Grand potential of free fermions on the square–octagon lattice with two types of bond at T = 1/4

The infinite square–octagon lattice has sites A, B, C and D in each cell (r₁,r₂). With a bare letter meaning cell 0, the bonds of type 1 are the translates of A–B, A–C, B–D and C–D; those of type 2 are the translates of A–D(0,−1) and B–C(−1,0). Spinless fermions hop with the one-particle matrix h, whose elements are −1 on type 1 and −2 on type 2, at zero chemical potential. With Boltzmann's constant 1, bound W = −T ln 2 − Ω, where Ω is the grand potential per site.

Bounds are rounded outwards (lower ones down, upper ones up), and the gaps between them come from the printed numbers.

Over h's eigenvalues ε, Ω = ⟨ε⟩/2 − T⟨ln 2cosh(ε/2T)⟩. So W is the mean of g(x) = (1/4) ln cosh(2√x) over the spectrum of x = h². As a sum of T ln(1 + x/ν²) over Matsubara frequencies ν, g has derivatives of alternating sign. The largest absolute row sum of h is 4, so x ≤ 16.

Summing the squares in a row of hᵏ gives the diagonal of h²ᵏ.
h²: 2² + 2×1² = 6; h⁴: 6² + 5×2² = 56; h⁶: 16² + 2×12² + 4×4² + 4×2² = 624; h⁸: 56² + 32² + 4×28² + 3×8² + 8×4² = 7616.

For k = 0, 1, …, the moments mₖ = ⟨xᵏ⟩ begin 1, 6, 56, 624, 7616, 98176, 1313024, 18034176. The means of (16 − x)xᵏ begin 10, 40, 272, 2368, 23680, 257792.

A Gauss, Radau or Lobatto rule replaces the spectrum by a few weighted nodes with the same moments up to order K, fixing none, one or both ends of x's range as nodes. The others are the roots of a polynomial that is orthogonal under the weight which vanishes at those ends. The rule integrates a Hermite interpolant of g, whose remainder has one sign, so rules with a node at 0 give lower bounds and the others upper bounds.
K = 1: Lobatto gives (5/8) g(0) + (3/8) g(16), so W ≥ 0.685.
   Gauss gives g(6), so W ≤ 1.052.
K = 2: Radau gives (5/14) g(0) + (9/14) g(28/3), so W ≥ 0.870.
   Radau gives (5/6) g(4) + (1/6) g(16) ≈ 0.6890 + 0.3045, so W ≤ 0.994.
K = 3: Lobatto gives (35/136) g(0) + (250/391) g(34/5) + (19/184) g(16) ≈ 0 + 0.7229 + 0.1886, so W ≥ 0.911.
   Gauss, from the roots of 5x² − 72x + 152, gives 0.6296 g((36 − 2√134)/5) + 0.3704 g((36 + 2√134)/5) ≈ 0.396 + 0.573, so W ≤ 0.969.
K = 4: Radau, from the roots of 19x² − 336x + 1160, gives (26/145) g(0) + 0.5622 g(4.703) + 0.2585 g(12.98) ≈ 0 + 0.512 + 0.421, so W ≥ 0.933.
   Radau, from the roots of 35x² − 400x + 648, gives 0.5183 g(1.954) + 0.4169 g(9.474) + (26/401) g(16) ≈ 0.2729 + 0.5694 + 0.1184, so W ≤ 0.961.
K = 5: Lobatto, from the roots of 81x² − 1184x + 3256, gives (113/814) g(0) + 0.5035 g(3.673) + 0.31090 g(10.944) + (59/1262) g(16) ≈ 0 + 0.3953 + 0.4604 + 0.0854, so W ≥ 0.941.
   Gauss, from the roots of 13x³ − 292x² + 1688x − 1888, gives 0.41305 g(1.466) + 0.40843 g(7.161) + 0.17852 g(13.835) ≈ 0.1793 + 0.4757 + 0.3011, so W ≤ 0.957.
K = 6: Radau, from the roots of 118x³ − 3105x² + 23360x − 44888, gives (622/5611) g(0) + 0.4438 g(2.946) + 0.31664 g(8.9660) + 0.128704 g(14.4015) ≈ 0 + 0.30408 + 0.41919 + 0.22191, so W ≥ 0.9451.
   Radau, from the roots of 226x³ − 4239x² + 19776x − 17320, gives 0.333925 g(1.1354) + 0.394380 g(5.6279) + 0.236052 g(11.9934) + 0.0356427 g(16) ≈ 0.12121 + 0.39946 + 0.36784 + 0.06511, so W ≤ 0.9537.

Gaps are relative to the last row's midpoint, W ≈ 0.950, and some odd K are skipped.
K | W ≥ | W ≤ | gap/W
6 | 0.9451 | 0.9537 | 0.91%
7 | 0.9468 | 0.9518 | 0.53%
8 | 0.9478 | 0.9509 | 0.33%
10 | 0.9489 | 0.9501 | 0.13%
12 | 0.94929 | 0.94972 | 0.045%
14 | 0.94942 | 0.94959 | 0.018%
16 | 0.949474 | 0.949542 | 0.0072%
18 | 0.949494 | 0.949522 | 0.0029%
20 | 0.949501 | 0.949514 | 0.0014%
These rules and 20 exact moments took 0.2 s. The high-temperature series begins 3 − 56/3 + 3328/15 − 147968/45 ≈ −3082, with growing terms. At K = 8, knowing only x ≤ 32 gives W ≤ 0.9515, and having no ceiling W ≤ 0.9518, which multiply the gap by 1.2 and 1.3.

Now reverse the hopping's sign on the C–D bonds.
h²: 2² + 2×1² = 6; h⁴: 6² + 4×2² = 52; h⁶: 16² + 2×10² + 2×4² + 4×2² = 504.
The moments become 1, 6, 52, 504, 5072, 51936, …, first differing at m₂. With the same K for both models, it takes K = 5 to prove that this lowers Ω, by W ≥ 0.959 against the old bound, W ≤ 0.957.